First stop band for sound in a laminate of four layers

Longitudinal waves cross an infinite laminate of period 1, obeying −(p u′)′ = λ w u with λ = (2πν)². Its layers have thicknesses d = 0.2, 0.6, 0.1 and 0.1, moduli p = 5, 4, 50 and 20, and densities w = 5, 5, 8 and 12. Bound the frequencies ν₁ and ν₂ at the edges of the first gap.

Bounds are rounded outwards (lower ones down, upper ones up). Percentages come from the printed numbers, and those after “at least” are rounded down.

The edges are the two lowest antiperiodic eigenvalues λⱼ = 1/xⱼ, and by Hadamard's theorem the period's transfer matrix has (2 + tr T)/4 = Π(1 − λxⱼ). A layer with r = d/p, m = wd and φ² = λrm multiplies (u, pu′) by [[cos φ, r sin φ/φ], [−λm sin φ/φ, cos φ]]. The running product T is a power series with exact rational coefficients, shown here cut short and rounded:

through layer | r | m | T₁₁ | T₁₂ | T₂₁ | T₂₂
1 | 0.04 | 1 | 1 − 0.02λ + 6.6667×10⁻⁵λ² | 0.04 − 0.00026667λ | −λ + 0.0066667λ² | 1 − 0.02λ + 6.6667×10⁻⁵λ²
2 | 0.15 | 3 | 1 − 0.395λ + 0.025254λ² | 0.19 − 0.023517λ | −4λ + 0.51667λ² | 1 − 0.365λ + 0.022804λ²
3 | 0.002 | 0.8 | 1 − 0.4038λ + 0.026606λ² | 0.192 − 0.0243992λ | −4.8λ + 0.83608λ² | 1 − 0.5178λ + 0.041950λ²
4 | 0.005 | 1.2 | 1 − 0.4308λ + 0.032023λ² | 0.197 − 0.0275692λ | −6λ + 1.3362λ² | 1 − 0.7512λ + 0.073014λ²

The full, unrounded product has
(2 + tr T)/4 ≈ 1 − 0.2955 λ + 0.0262594 λ² − 0.000897705 λ³ + 1.61156×10⁻⁵ λ⁴ − 1.78020×10⁻⁷ λ⁵ + …

The xⱼ are the Green's operator's eigenvalues, all positive, and Newton's identities give its traces sₙ = Σ xⱼⁿ:
s₁ = Σr Σm/4 = 0.197×6/4 = 0.2955
s₂ ≈ 0.2955 s₁ − 0.0262594 × 2 ≈ 0.0348015
s₃ ≈ 0.2955 s₂ − 0.0262594 s₁ + 0.000897705 × 3 ≈ 0.00521731
s₄ ≈ 0.2955 s₃ − 0.0262594 s₂ + 0.000897705 s₁ − 1.61156×10⁻⁵ × 4 ≈ 0.000828658
s₅ ≈ 0.2955 s₄ − 0.0262594 s₃ + 0.000897705 s₂ − 1.61156×10⁻⁵ s₁ + 1.78020×10⁻⁷ × 5 ≈ 0.000135234

Since x₁ ≤ s₁, ν₁ ≥ 0.292 (Lyapunov, Krein). The ratio sₙ/sₙ₋₁ bounds x₁ from below, being a weighted mean of the xⱼ. Likewise the roots of (s₃ − xs₂)(s₅ − xs₄) = (s₄ − xs₃)² are Ritz values, and bound x₁ and x₂ from below. From these s₂ to s₅, x² − 0.23667x + 0.011669 ≈ 0, so x₁ ≥ 0.16664 and x₂ ≥ 0.0700. Each leaves less of s₅ for the other: x₁⁵ + x₂⁵ ≤ s₅, with x₂ ≤ x₁, gives x₁ ≤ 0.16794 and x₂ ≤ 0.0925. The exact traces confirm all four. Without rounding, in terms of ν = 1/(2π√x), and ending at other traces, against a true gap of about 0.17394 (uncertified, from the roots of 2 + tr T):

last trace | ν₁ | ν₂ | share of the gap proved
1 | ≥ 0.292 | ≥ 0.414 | none
2 | [0.368, 0.464] | ≥ 0.438 | none
3 | [0.382, 0.412] | ≥ 0.454 | 24.1%
4 | [0.386, 0.397] | [0.476, 0.914] | 45.4%
5 | [0.3883, 0.3899] | [0.523, 0.602] | 76.5%
6 | [0.38880, 0.38893] | [0.553, 0.569] | 94.3%
7 | [0.388840, 0.388851] | [0.5611, 0.5637] | 99.0%
8 | [0.3888435, 0.3888444] | [0.56250, 0.56294] | 99.8%
9 | [0.3888438, 0.3888439] | [0.562734, 0.562808] | 99.97%

Nine traces take 62 ms and forbid 0.3888439 < ν < 0.562734, a band 37% as wide as its central frequency. By their upper bounds, the two edges supply at least 56% and 27% of s₁, and 90% and 9.8% of s₃. The travel time is Σ√(rm) ≈ 0.200 + 0.671 + 0.0400 + 0.0775, so Bragg's condition gives ν ≈ 0.506, inside the gap.